Contact forces on a line: energy bounds for AAABBB with masses 1 : 1

Particles on a continuous line, at zero total momentum, have H = Σpᵢ²/2mᵢ − Σgᵢⱼ δ(xᵢ − xⱼ), with ħ = 1, masses m_A = 1 and m_B = 1, and couplings g_AA = 0, g_AB = 4 and g_BB = 1. Like particles are bosons. Bound the bottom E of the spectrum of AAABBB, and test its stability.

Bounds given as decimals are rounded outwards (lower ones down, upper ones up), and decimal values of ε down. Percentages come from the printed numbers.

Pairs. If the kinetic energy is shared out as Σaᵢⱼpᵢⱼ², with pᵢⱼ conjugate to xᵢ − xⱼ, each attractive pair contributes at least −g²/4a. With μ the reduced mass, the naive a = 1/(10μ) drops the pairs' overall motion, and Hall and Post's a = (mᵢ + mⱼ)/(2μΣm) does not. Their optimized version also mixes spectators' momenta into each pᵢⱼ (particles are numbered alphabetically). Percentages are gaps to the best upper bound, relative to its size.
The attractive pairs AB and BB get a = (1/5, 1/5) and E ≥ 9 × (−20) + 3 × (−5/4) = −735/4 (192%), or a = (1/3, 1/3) and E ≥ 9 × (−12) + 3 × (−3/4) = −441/4 (75%). With p₁₄ = (p₁ − p₄)/2 − (8/107)(p₂ + p₃) + (2/107)(p₅ + p₆) and p₄₅ = (p₄ − p₅)/2, the shares can be a = (0.5042, 0.1240), rounded down, and E ≥ −77.45 (23%).

Orderings. Cut space into the orderings of the particles, and split each contact's g into shares y and y′ for the two orderings that meet there. In one ordering, give the particles numbers u that step up by y from left to right. Completing the squares |∂ᵢΨ + 2mᵢuᵢΨ|², with Σmu shifted to 0, absorbs those shares and leaves the energy ε = −2[Σmu² − (Σmu)²/Σm], so E ≥ min ε. One choice is y = g/2. Another is Barta's, 2mᵢuᵢ = −∂ᵢ ln ψ for ψ = exp(−Σκᵢⱼ|xᵢ − xⱼ|) with κ = μg, and then ε is ψ's local energy. Mirror images are counted together.
Here κ = 0 (AA), 2 (AB) and 1/2 (BB).
ordering | ε for y = g/2 | 2mu from ψ | its ε
AAABBB | −79/4 | −6, −6, −6, 5, 6, 7 | −109
AABABB | −989/12 | −6, −6, 1, −2, 6, 7 | −81
AABBAB | −785/12 | −6, −6, 1, 2, 2, 7 | −65
AABBBA | −437/12 | −6, −6, 1, 2, 3, 6 | −61
ABAABB | −239/4 | −6, −3, −2, −2, 6, 7 | −69
ABABAB | −140 | −6, −3, −2, 2, 2, 7 | −53
ABABBA | −98 | −6, −3, −2, 2, 3, 6 | −49
ABBAAB | −158/3 | −6, −3, −2, 2, 2, 7 | −53
BAAABB | −317/12 | −7, −2, −2, −2, 6, 7 | −73
BAABAB | −260/3 | −7, −2, −2, 2, 2, 7 | −57
Halving is limited by ABABAB, where u = (0, 2, 4, 6, 8, 10) and E ≥ −2[220 − 30²/6] = −140 (123%). Barta's choice is limited by AAABBB, and gives E ≥ −109 (73%).

Best shares. Maximizing min ε, with y + y′ ≥ g at each contact, is a convex problem, whose solution is rounded here. The last column compares its multipliers with the orderings' probabilities in the best one-term trial state, each rounded so that they add up to 1.
ordering | y | ε | probability
AAABBB | 0, 0, 4.06, 0.5, 0.5 | −63.39 | 0.075 / 0.053
AABABB | 0, 2.57, −0.06, 2.85, 0.5 | −63.39 | 0.092 / 0.077
AABBAB | 0, 2.91, 0.5, 1.15, 1.79 | −63.47 | 0.103 / 0.096
AABBBA | 0, 3.21, 0.5, 0.5, 2.21 | −63.35 | 0.102 / 0.106
ABAABB | 1.26, 1.43, 0, 3.19, 0.5 | −63.61 | 0.099 / 0.096
ABABAB | 1.47, 1.09, 1.59, 0.81, 2.01 | −63.44 | 0.113 / 0.121
ABABBA | 1.69, 0.79, 2, 0.5, 1.99 | −63.47 | 0.115 / 0.132
ABBAAB | 1.77, 0.5, 2.41, 0, 2.31 | −63.32 | 0.110 / 0.121
BAAABB | 2.74, 0, 0, 3.48, 0.5 | −63.50 | 0.088 / 0.088
BAABAB | 2.53, 0, 2, 0.52, 2.23 | −63.49 | 0.103 / 0.110
So E ≥ −63.61, and with six decimals in y, E ≥ −63.44 (0.95%, 0.1 s).

Upper bounds. The state exp(−Σ c × gap between neighbours) is continuous if each rate c depends only on the two groups that the gap separates, and an ordering then has weight Π1/c, as does its mirror image.
Barta's ψ has c = 6 (A|AABBB), 7 (B|AAABB), 12 (AA|ABBB), 9 (AB|AABB), 13 (BB|AAAB), 18 (AAA|BBB) and 11 (AAB|ABB), and the weighted mean of its ε gives E ≤ −62.00. Rates (6.3, 6.9, 12, 9.6, 12, 16, 11) give −62.45, and a sum of six such terms gives −62.84 (8.3 s).

Result. The same method bounds the fragments, whose energies are the break-up thresholds. For the whole cluster, −63.44 ≤ E ≤ −62.84. The thresholds obey E(AABBB) ≥ −39.07, E(AAABB) ≥ −35.17, E(AABB) + E(AB) ≥ −25.80 and E(ABB) + E(AAB) ≥ −18.42, and the rest are no lower than the last, so AAABBB is stable by at least 23.